The number of promoted electrons in H₂AlNH₂ from density matrices under an energy cap

H₂AlNH₂ has the twofold axis z pointing from Al to N, and its two ends twisted by τ from the planar (yz) form. It has Al–H = 1.58 Å, Al–N = 1.78 Å, N–H′ = 1.02 Å, ∠HAlN = 118°, ∠H′NAl = 125° and τ = 0°. Ĥ is the Coulomb Hamiltonian of 8 electrons (16 more are frozen) in 8 orbitals: 6a₁² 7a₁² 3b₂² 2b₁² of Hartree–Fock (RHF) in cc-pVDZ, and the lowest 4 of the 6 virtual combinations closest to the STO-3G space. Its rounded integrals define a finite-basis problem, not the continuum one. Energies are in mEh, with totals counted from E(RHF) = −298.716 Eh. The Fock levels are 6a₁ −595 (45% on N), 7a₁ −480 (44% on H), 3b₂ −422 (71% on H), 2b₁ −394 (92% on N), 3b₁ 238 (92% on Al), 8a₁ 365 (54% on Al), 9a₁ 516 (53% on Al) and 4b₂ 528 (50% on Al). Percentages are uncertified weights of orbitals on sets of like atoms and, below, of vectors in excitations i → a of the RHF determinant (only the largest are listed).

ψ is the lowest of 492 ¹A₁ states (in C₂v), and A is the number of promoted electrons, the total occupation of the orbitals that RHF leaves empty. Operators are projected on these states. Enclose ⟨A⟩ in ψ by semidefinite programs over the 352 elements of the one- and two-electron density matrices, given the electron number N, the spin S and an upper bound U on the energy. Bounds are rounded outwards. Widths are taken from the printed bounds; other table entries, intermediate steps and diagnostics use unrounded values.

The one-electron matrix of A has the rounded eigenvalues 0 (×4), 1 (×4). Filling the unrounded ones from either end with 4 pairs gives A₋ = 0 ≤ A ≤ A₊ = 8. Every state has ⟨O†O⟩ ≥ 0 for O ~ aa (D), a†a† (Q) and a†a (G), and ⟨O†O + OO†⟩ ≥ 0 for aaa (T1) and a†aa (T2). For O ~ a†a that keep its spin and spatial symmetry, the eigenstate ψ also obeys 8 Brillouin equations ⟨[Ĥ, O]⟩ = 0 (B) and, being the lowest, stability, ⟨[O†, [Ĥ, O]]⟩ ≥ 0 (St). So ⟨A⟩ lies between the extremes of A over all density matrices that pass these tests and have ⟨Ĥ⟩ ≤ U; no gap is needed. With U = −26.25, from full CI, verified dual solutions give these intervals, whose widths are in units of 0.0463, the distance from RHF's 0 to the uncertified true 0.0463:
conditions | largest block | seconds | energy ≥ | ⟨A⟩ | width
D and occupations ≤ 2 | 16 | 0.42 | −2932 | [A₋, 4.99] | 110
DQ | 16 | 0.57 | −83 | [0.00, 1.03] | 22
DQG | 24 | 1.1 | −33.9 | [0.01, 0.15] | 3.0
DQG + B | 24 | 0.97 | −33.9 | [0.01, 0.15] | 3.0
DQG + T1 + T2 | 160 | 26 | −26.38 | [0.040, 0.055] | 0.32
DQG + T1 + T2 + B | 160 | 27 | −26.38 | [0.040, 0.054] | 0.30

B removes under 3% of the DQG width. It cannot raise the energy bound, since the relaxed set is closed under orbital rotations. T1 and T2 take the distance from that bound to U from 7.65 to 0.13, for which a square-root law predicts a width of 0.14×√(0.13/7.65) ≈ 0.018; it is 0.015. Keeping occupations between 0 and 2, DQG + B gives [0.01, 0.17] without D, [0.01, 0.18] without Q and [0.00, 1.02] without G.

On states of this N and S, with the squares O†O sorted by O's spin, the DQG certificates read, with rounded multipliers, A − 0.01 ⪰ 0.00207(U − Ĥ) + squares, whose mean in ψ includes 36% from singlet G, 29% from triplet G and 15% from singlet Q; and 0.15 − A ⪰ 0.00639(U − Ĥ) + squares, whose mean in ψ includes 41% from singlet G, 22% from singlet Q and 19% from singlet D. DQG's extreme one-electron density matrices (uncertified) differ most in:
element | of A | at the minimum | in ψ | at the maximum
2b₁–3b₁ | 0 | 0.012 | 0.039 | 0.114
3b₁ | 1 | 0.004 | 0.009 | 0.051
8a₁ | 1 | 0.006 | 0.022 | 0.049
2b₁ | 0 | 1.997 | 1.991 | 1.956
The minimum has |⟨[Ĥ, O]⟩| = 12 for the rotation of 2b₁ into 3b₁, and a violated doublet T2 condition, led by a†(3b₁) a(3b₁) a(6a₁). The maximum has |⟨[Ĥ, O]⟩| = 36 for the rotation of 2b₁ into 3b₁, and a violated doublet T2 condition, led by a†(3b₂) a(3b₂) a(8a₁).

Looser caps give these intervals, beside the extremes over genuine states under the same cap:
cap U | all ¹A₁ states (uncertified) | DQG | DQG + B | DQG + B + St
none | – | [A₋, A₊] | [A₋, 7.61] | [A₋, 4.84]
0 (RHF) | [0.00, 0.20] | [A₋, 0.28] | [A₋, 0.27] | [A₋, 0.27]
−25.5 (CISD) | [0.032, 0.064] | [0.01, 0.15] | [0.01, 0.15] | [0.01, 0.15]
−26.25 (full CI) | [0.0453, 0.0473] | [0.01, 0.15] | [0.01, 0.15] | [0.01, 0.15]

With no cap, B and St leave 60% of DQG's interval, and B alone 95%. Every other configuration has A ≥ 1, so the RHF determinant has a weight of at least 0.946 in ψ.